Moment hierarchy for the spin-3/2 Heisenberg model on a bond-depleted diamond lattice, J = (1, 1, 0.6, 0.8)

Spins 3/2 sit on an infinite diamond lattice with 1/8 of its bonds removed. Its 3D cell has eight sites (A1 to A4, B1, B2, C1, C2), and B2(0,−1,0) is B2 shifted by (0,−1,0) cells. Each cell's 14 bonds form four symmetry classes:
class 1, J₁ = 1: A1–C1, A2–C2, A3–C1, A4–C2 (making three-site paths)
class 2, J₂ = 1: A1–B1, A2–B2(0,−1,0), A3–B1(0,0,−1), A4–B2(0,−1,−1) (making three-site paths)
class 3, J₃ = 0.6: A1–A2, A1–A2(1,0,0), A3–A4, A3–A4(1,0,0) (making chains)
class 4, J₄ = 0.8: B1–B2, B1–B2(1,0,0) (making chains)
H = Σ J Sᵢ·Sⱼ counts each bond once, with ħ = 1. Bound the ground-state energy per site, e.

Bounds and proved ranges are rounded outwards (lower ends down, upper ends up), and a tiny safety margin can shift even round values. Gaps and percentages come from the printed numbers.

Let c₁, c₂, c₃, c₄ be the means of ⟨S·S⟩ over each class. Then e = 0.5 c₁ + 0.5 c₂ + 0.3 c₃ + 0.2 c₄. Squares give a first bound. Their four-spin terms cancel by S×S = iS, and an unbonded pair is given its extreme S·S.
Let S be A1's spin, and L₁ the spin of C1, L₂ the spin of B1 and L₃ the sum over A2, A2(1,0,0). For U = −4.71 S − 1.5 L₁ − 1.16 L₂ − 0.64 L₃ + iS×(L₁ + 0.78 L₂ + 0.43 L₃) and V = 7.07 + S·(L₁ + 0.78 L₂ + 0.43 L₃),
  0 ≤ U†·U + V² = 133.175275 + 33.69 S·L₁ + 26.886 S·L₂ + 15.4243 S·L₃ + 6L₁² + 9.33 L₁·L₂ + 5.145 L₁·L₃ + 3.6271 L₂² + 4.0003 L₂·L₃ + 1.102975 L₃².
On average S·L₁ = c₁, S·L₂ = c₂, S·L₃ = 2c₃, L₁² = 3.75, L₁·L₂ ≤ 2.25, L₁·L₃ ≤ 4.5, L₂² = 3.75, L₂·L₃ ≤ 4.5 and L₃² ≤ 12, so 33.69 c₁ + 26.886 c₂ + 30.8486 c₃ ≥ −244.65895.
Let S be B1's spin, and L₂ the sum over A1, A3(0,0,1) and L₄ the sum over B2, B2(1,0,0). For U = −6.39 S − 1.5 L₂ − 1.23 L₄ + iS×(L₂ + 0.82 L₄) and V = 9.58 + S·(L₂ + 0.82 L₄),
  0 ≤ U†·U + V² = 244.896775 + 47.11 S·L₂ + 39.2206 S·L₄ + 6L₂² + 9.84 L₂·L₄ + 4.0344 L₄².
On average S·L₂ = 2c₂, S·L₄ = 2c₄, L₂² ≤ 12, L₂·L₄ ≤ 9 and L₄² ≤ 12, so 94.22 c₂ + 78.4412 c₄ ≥ −453.869575.
Let S be C1's spin, and L₁ the sum over A1, A3. For U = −4S − 1.5 L₁ + iS×L₁ and V = 6 + S·L₁,
  0 ≤ U†·U + V² = 96 + 28S·L₁ + 6L₁².
On average S·L₁ = 2c₁ and L₁² ≤ 12, so 56c₁ ≥ −168.
Multiplying by 0.009725, 0.002532 and 0.003078 and adding gives e ≥ −4.04562 + R, with the remainder R = −0.000004 c₁ − 0.00004 c₂ − 0.000003 c₃ + 0.00139 c₄ (rounded away from zero). Since c₁ ≤ 9/4, c₂ ≤ 9/4, c₃ ≤ 9/4 and c₄ ≥ −15/4, R ≥ −0.00532. So e ≥ −4.0510.

Any state bounds e from above. These repeat a unit along the given cell vectors, perhaps with commuting or disjoint gates on top, so that interval arithmetic can evaluate them on the infinite lattice.
optimized unit | repeated by | e ≤
eight unentangled spins | (1,0,0) (0,1,0) (0,0,1) | −3.375 + 10⁻⁶
eight spins with 14 commuting gates exp(−iθSᶻSᶻ), one a bond, in local axes | (1,0,0) (0,1,0) (0,0,1) | −3.7232
two 8-site clusters | (2,0,0) (1,0,−1) (0,1,0) | −3.6394
two 8-site clusters joined by six 2-site gates | (2,0,0) (1,0,−1) (0,1,0) | −3.7094

The matrix ⟨P†Q⟩ over any list of operators is positive semidefinite in every state. A ground state averaged over symmetries keeps its energy, so entries can be equated under translations and 8 point operations, and many vanish or coincide by spin symmetries and time reversal. Optimizing over the remaining entries, or moments, is a semidefinite program, whose dual certificate is verified in interval arithmetic. Lists are centred on A1, B1 and C1, with 1 included, and reach is the sum of an operator's sites' distances from the centre, in bonds. For example, with A1, C1, B1 as sites 0 to 2, the matrix's real part, summed over components, includes
P \ Q | S₀ | S₁ | S₂ | iS₀×S₁ | iS₀×S₂
S₀ | 15/4 | c₁ | c₂ | −c₁ | −c₂
S₁ | c₁ | 15/4 | ⟨S₁·S₂⟩ | c₁ | 0
S₂ | c₂ | ⟨S₁·S₂⟩ | 15/4 | 0 | c₂
iS₀×S₁ | −c₁ | c₁ | 0 | 225/16 − c₁ − ⟨(S₀·S₁)²⟩ | (15/4)⟨S₁·S₂⟩ − Re⟨(S₀·S₁)(S₀·S₂)⟩
iS₀×S₂ | −c₂ | 0 | c₂ | (15/4)⟨S₁·S₂⟩ − Re⟨(S₀·S₁)(S₀·S₂)⟩ | 225/16 − c₂ − ⟨(S₀·S₂)²⟩

rung | operators added (how many at each centre) | moments | e ≥ | relative gap to −3.7232 | uncertified c₁, c₂, c₃, c₄ | seconds
1 | Sᵢ to reach 1 (5+5+3) | 12 | −5.6251 | 51% | −3.75, −3.75, −3.75, −3.75 | <0.1
2 | Sᵢ to reach 3 (34+41+25) | 146 | −5.6251 | 51% | −3.75, −3.75, −3.75, −3.75 | <0.1
3 | Sᵢ·Sⱼ on bonds to reach 5 (40+48+26) | 378 | −5.6251 | 51% | −3.75, −3.75, −3.75, −3.75 | 0.1
4 | Sᵢ×Sⱼ on bonds to reach 3 (14+16+8) | 490 | −3.8983 | 4.7% | −2.80, −2.60, −2.35, −2.45 | 0.3
5 | rank-2 SᵢSⱼ on bonds to reach 3 (14+16+8) | 490 | −3.8983 | 4.7% | −2.80, −2.60, −2.35, −2.45 | 0.3
6 | products of spins two steps apart to reach 2 (48+54+21) | 1152 | −3.8515 | 3.4% | −2.79, −2.57, −2.29, −2.42 | 1
7 | three-spin products to reach 2 (24+24+4) | 1309 | −3.8478 | 3.3% | −2.79, −2.57, −2.29, −2.42 | 1
8 | Sᵢ to reach 5 (128+127+109); Sᵢ·Sⱼ on bonds to reach 7 (84+96+68); Sᵢ×Sⱼ on bonds to reach 5 (40+48+26); rank-2 SᵢSⱼ on bonds to reach 5 (40+48+26) | 4460 | −3.8220 | 2.7% | −2.77, −2.55, −2.28, −2.40 | 52
Rank 2 is the symmetric traceless part of the tensor product, and pairs two steps apart get all three products. Three-spin products live on connected triples, as Sᵢ(Sⱼ·Sₖ) and Sᵢ·(Sⱼ×Sₖ). The levels of a two-arm star require 2c₃ ≥ −6, but rungs 1, 2 and 3 have −7.50, −7.50 and −7.50. Rung 4 has −4.70.

Starting from rung 7's −3.8478, each group of operators is either dropped or extended by one shell, and the extensions' gains were used to choose rung 8:
operators | e ≥ if dropped | next reach (how many) | moments | e ≥ if extended
Sᵢ | −3.9945 | 4 (70+77+55) | 2003 | −3.8338
Sᵢ·Sⱼ on bonds | −3.8705 | 7 (84+96+68) | 1963 | −3.8476
Sᵢ×Sⱼ on bonds | −3.9155 | 5 (40+48+26) | 2037 | −3.8339
rank-2 SᵢSⱼ on bonds | −3.8478 | 5 (40+48+26) | 2037 | −3.8478
products of spins two steps apart | −3.8773 | not run | – | –
three-spin products | −3.8515 | 3 (64+72+28) | 2071 | −3.8446
Dropping Sᵢ costs most, 0.1467 or 118% of that rung's gap. Adding Sᵢ×Sⱼ on bonds gained 1.7268 at first, but only 0.0677 of that is lost by dropping them now.

Rung 8 raises the −4.0510 worked out above to −3.8220, with a separate certificate that isn't printed. So −3.8220 ≤ e ≤ −3.7232, which is 0.3482 to 0.4470 below the unentangled state's −3.375. Quantum Monte Carlo on 1536 sites at temperature 1/20 gives an uncertified −3.7856 ± 0.0008, 37% of the way from the lower bound to the upper. Minimizing and maximizing a mean under rung 7 and e ≤ −3.7232 bounds it too.
symmetry-averaged mean | rung 8, uncertified | best trial state | proved range
c₁ | −2.767 | −2.634 | −2.985 to −2.337
c₂ | −2.550 | −2.489 | −2.878 to −2.037
c₃ | −2.277 | −2.288 | not run
c₄ | −2.403 | −2.377 | −2.778 to −1.564
S·S on A1–A3 (2 steps) | 2.106 | not run | ≥ 1.089
S·S on A1–B2 (2 steps) | 1.988 | not run | 1.094 to 2.229
S·S on A1–A4 (3 steps) | −1.977 | not run | −2.543 to −0.796
S·S on A1–A2(0,1,0) (3 steps) | −1.909 | not run | not run
S·S on A1–C2(0,1,0) (4 steps) | 1.889 | not run | not run

At other values of J₄, rung 7 and a state with commuting gates, its repeating unit and angles chosen afresh for each row, give these bounds, beside the rung's uncertified means:
J₄ | e ≥ | e ≤ | relative gap | c₁ | c₂ | c₃ | c₄ | S·S on A1–A3
0.2 | −3.5042 | −3.3812 | 3.6% | −2.76 | −2.71 | −2.22 | −2.10 | 2.09
0.4 | −3.6132 | −3.4912 | 3.5% | −2.77 | −2.66 | −2.25 | −2.25 | 2.11
0.6 | −3.7285 | −3.6056 | 3.4% | −2.78 | −2.61 | −2.27 | −2.35 | 2.13
1 | −3.9702 | −3.8431 | 3.3% | −2.79 | −2.53 | −2.31 | −2.47 | 2.15
1.2 | −4.0950 | −3.9650 | 3.3% | −2.80 | −2.49 | −2.32 | −2.52 | 2.16
1.6 | −4.3499 | −4.2128 | 3.3% | −2.80 | −2.43 | −2.34 | −2.58 | 2.17